Exactly solvable pieces for the mixed-spin (3/2, 1/2) Heisenberg model on the bond-decorated dice lattice, J = (1, 1)

Spins 3/2 (A sites) and 1/2 (B and C sites) sit on the infinite dice lattice with an extra site on every bond. Its 2D cell has nine sites (A, B1, B2, C1 to C6), and C1(1,0) is C1 shifted by (1,0) cells. Each cell's twelve bonds form two symmetry classes:
class 1, J₁ = 1: B1–C1, B1–C2, B1–C3, B2–C4, B2–C5, B2–C6 (making three-arm stars)
class 2, J₂ = 1: A–C1(1,0), A–C2, A–C3(0,1), A–C4, A–C5(1,−1), A–C6(1,0) (making six-arm stars)
H = Σ J Sᵢ·Sⱼ counts each bond once, with ħ = 1. Bound the ground-state energy per site, e.

Decimal bounds are rounded outwards (lower ones down, upper ones up). Gaps and percentages come from the printed numbers.

Let cₖ be the mean of ⟨S·S⟩ over class k. The classes have 2/3 and 2/3 bonds per site, so e = (2/3)c₁ + (2/3)c₂. An operator inequality on a small piece, averaged over its symmetry copies, constrains c₁ and c₂ in any state. Minimizing e under such constraints gives a lower bound. A piece's sites are numbered as listed, and a sum of spins shares its letter with its quantum number.

Single bonds allow −3/4 ≤ c₁ ≤ 1/4 for spins 1/2 and 1/2 and −5/4 ≤ c₂ ≤ 3/4 for spins 1/2 and 3/2, so e ≥ −4/3, with the optimum c = (−3/4, −5/4).

Stars.
(a) On the three-arm star {B1, C1, C2, C3}, K = S₂+S₃+S₄ and T = S₁+K give S₁·K = (1/2)T(T+1) − (1/2)K(K+1) − 3/8, with minimum −5/4 at (K, T) = (3/2, 1) (next −3/4 at (1/2, 0), then 1/4 at (1/2, 1)). Its three bonds of class 1 give 3c₁ ≥ −5/4, which the last optimum's −9/4 violates.
(b) On the six-arm star {A, C2, C4, C1(1,0), C3(0,1), C6(1,0), C5(1,−1)}, K = S₂+…+S₇ and T = S₁+K give S₁·K = (1/2)T(T+1) − (1/2)K(K+1) − 15/8, with minimum −6 at (K, T) = (3, 3/2) (next −9/2 at (2, 1/2), then −7/2 at (3, 5/2)). Its six bonds of class 2 give 6c₂ ≥ −6, which the last optimum's −15/2 violates.
By (a) and (b), e = (2/9)(3c₁) + (1/9)(6c₂) ≥ −5/18 − 2/3 = −17/18, now at c = (−5/12, −1).

Trial states give upper bounds.
Put C1, C2, C3, C4, C5 and C6 down and A, B1 and B2 up in every cell. Then 6 of 6 and 6 of 6 bonds are antiparallel, so c = (−1/4, −3/4) and e ≤ −2/3 < −0.6666.
On each antiparallel bond, with i up and j down, now apply exp(−2iθ SˣᵢSʸⱼ), and write s = sin θ, u = cos θ. These gates commute, and a partner of spin S shortens a site's mean spin by u^(2S). Summing 2S over a site's partners gives m = 6 (A), 3 (B1, B2) and 4 (C1, C2, C3, C4, C5, C6). With g = uᵐ⁻¹, a gated bond's ⟨S·S⟩ is multiplied by gᵢgⱼ + s(gᵢ + gⱼ):
  c₁ = −(1/4)u⁵ − (1/4)su² − (1/4)su³
  c₂ = −(3/4)u⁸ − (3/4)su³ − (3/4)su⁵
At s = 0.23, c ≈ (−0.3257, −0.9130) and e ≤ −0.8258.
Or isolate the six-arm star {A, C2, C4, C1(1,0), C3(0,1), C6(1,0), C5(1,−1)}, repeated in every cell, and leave the other two spins unpolarized. Rotation-averaged ground states make all other bonds vanish. On {A, C2, C4, C1(1,0), C3(0,1), C6(1,0), C5(1,−1)}, the levels are those of (b). So e ≤ (−6)/9 = −2/3 < −0.6666.

Each row keeps the pieces above it, except in the last column. Gaps run from the exact fractions above to the −0.8258 of the gated state, relative to its magnitude.
pieces added | inequalities kept for these pieces (the strongest for each left side) | e ≥ | gap | e ≥ from these and single bonds
single bonds | 4 | −1.3334 | 61% | −1.3334
stars | 3 | −0.9445 | 14% | −0.9445
Of the inequalities kept in all rows together, one isn't printed above, as no bound in the table needs it.

So −0.9445 ≤ e ≤ −0.8258. The gated state leaves slack 0.2729 in (a) and 0.5220 in (b). Multiplied by 2/9 and 1/9, that is 51% and 49% of the gap of 0.1187. With e ≤ −0.8258, the inequalities above force −0.417 ≤ c₁ ≤ −0.238; −1.000 ≤ c₂ ≤ −0.822. Separable pairs have c₂ ≥ −3/4, so there are entangled bonds in class 2.